Zero-point energy of ²⁷Al¹²C from local energies

The ⁴Σ⁻ state of ²⁷Al¹²C, not rotating and with electron spin ignored, is modelled in cm⁻¹ on the whole line by

H = −3.978 d²/dx² + V, V = 26140y² − 1400y³ + 2200y⁴, y = 1 − e⁻ˣ < 1.

Here x = 1.4(r − 1.973) for a bond length r in Å, and the reduced mass 8.3059 u gives the kinetic coefficient K = 3.978. V was fitted to CCSD(T)/def2-TZVPP energies from 1.70 to 2.46 Å (rms error 4 cm⁻¹ about its unrounded minimum) and made to keep a single well outside that range; the rounded numbers define H.

Enclose the lowest eigenvalue E₀, and test the spectroscopic formulas for ²⁷Al¹²C against it. All claims are about this model, not about experiment.

Bounds, including any figure marked "at least", are rounded outwards (lower ones down, upper ones up). Slacks and percentages come from the printed numbers.

Expanding, V = 26140(x² − 1.054x³ + 0.7478x⁴ + …). Perturbation theory then gives levels Y₀₀ + ωₑ(v + ½) − ωₑxₑ(v + ½)², with ωₑ = 2√(3.978·26140) = 644.93386, ωₑxₑ = 3.81678 and Dunham's constant Y₀₀ = 0.14968.

A Morse curve D(y − η)² has levels (2v + 1)√(KD)(1 − η) − K(v + ½)². With D = 25917 and η = 0, V minus that curve is about 223y² − 1400y³ + 2200y⁴, which is at least 0 (lowest at y = 0.000). So

E₀ ≥ √(3.978·25917) − 3.978/4 ≥ 320.09.

For A = d/dx + W(y), H = K A†A + U with U = V − KW² + K(1 − y)dW/dy, so E₀ ≥ min U. A linear W repeats the Morse comparison. A term wy² in W would cancel the −1400y³ at w ≈ −2.17, and keeps U bounded below for |w| < √(2200/3.978) = 23.5. Take

W = −0.5267 + 81.12y − 2.16y²,
U ≈ 321.592 + 0.04697y − 28.91y² − 5.956y³ + 2181y⁴.

U has minima 321.495 at y = −0.081 and 321.497 at y = 0.082, so E₀ ≥ 321.49. That removes 89% of the Morse bound's slack. It is still 0.17 under the best upper bound below, 321.6607297. In an uncertified grid solution the discarded K⟨A†A⟩ accounts for 0.00022 cm⁻¹, and the rest is the mean of U above the bound.

From above, take φ = exp(−80.66x − 81.2e⁻ˣ). Integrating by parts, 162.4⟨yⁿ⁺¹⟩ = (1.08 − n)⟨yⁿ⟩ + n⟨yⁿ⁻¹⟩, so ⟨y⟩ = 0.006650, ⟨y²⟩ = 0.0061609115, ⟨y³⟩ = 4.700×10⁻⁵ and ⟨y⁴⟩ = 0.00011325. The kinetic energy is 3.978·80.66/2, and

E₀ ≤ ⟨H⟩ ≈ 160.43274 + 161.04623 − 0.06580 + 0.24916, at most 321.6624.

The local energy Hφ/φ ≈ 321.854 + 25.84y − 88.7y² − 1400y³ + 2200y⁴ has variance σ² = 3.3581. Also V ≥ 25970(y − 0.0004)² − 1, which puts E₁ above 953.9. Temple's inequality, E₀ ≥ ⟨H⟩ − σ²/(E₁ − ⟨H⟩), then lowers ⟨H⟩ by 3.3581/(953.9 − 321.6624) ≈ 0.00531, to E₀ ≥ 321.6570.

Now multiply φ by a polynomial F(y). Any positive ψ gives Barta's bound E₀ ≥ min Hψ/ψ, which is the factorization with W = −ψ′/ψ; a linear program chooses F for it. Temple's bound uses the F of lowest energy (Ritz's). Each slack is the distance below 321.6607297, relative to the anharmonic shift |E₀ − ωₑ/2| = 0.806.

degree ≤ | Barta | slack | Temple | slack | Ritz (upper) | time
0 | 275.06 | 5780% | 321.6570 | 0.46% | 321.6624 | 200 ms
2 | 319.07 | 321% | 321.6571 | 0.45% | 321.6624 | 400 ms
4 | 321.54 | 15% | 321.6607282 | 0.00019% | 321.6607300 | 500 ms
6 | 321.66000 | 0.091% | 321.6607296 | 1.2×10⁻⁵% | 321.6607297 | 800 ms
8 | 321.660677 | 0.0065% | 321.6607296 | 1.2×10⁻⁵% | 321.6607297 | 1.2 s

Barta's certificate for degree ≤ 4 is F = 1 − 0.01332y + 0.033y² + 0.745y³ + 0.31y⁴. Its local energy dips to 3051 at y = −1.603, 321.543 at y = −0.077 and 321.545 at y = 0.075, while φ has an rms width of 0.078 in y. Sturm's theorem shows that neither F nor (H − 321.54)(Fφ)/φ has a root with y ≤ 1.

Barta's bound passes Temple's for φ alone at degree 6. For ²⁷Al¹²C the best enclosure is 321.6607296 ≤ E₀ ≤ 321.6607297 cm⁻¹. Hence ωₑ/2 = 322.467 is too high by at least 0.80, ωₑ/2 − ωₑxₑ/4 = 321.513 is too low by at least 0.14 and ωₑ/2 − ωₑxₑ/4 + Y₀₀ = 321.66242 is too high by at least 0.0016.

Gaps and ratios use the printed bounds unless stated. Intermediate decimals and uncertified values are each rounded from full precision. The final lower bound is the table's at degree 6, and the worked certificates are lower rungs.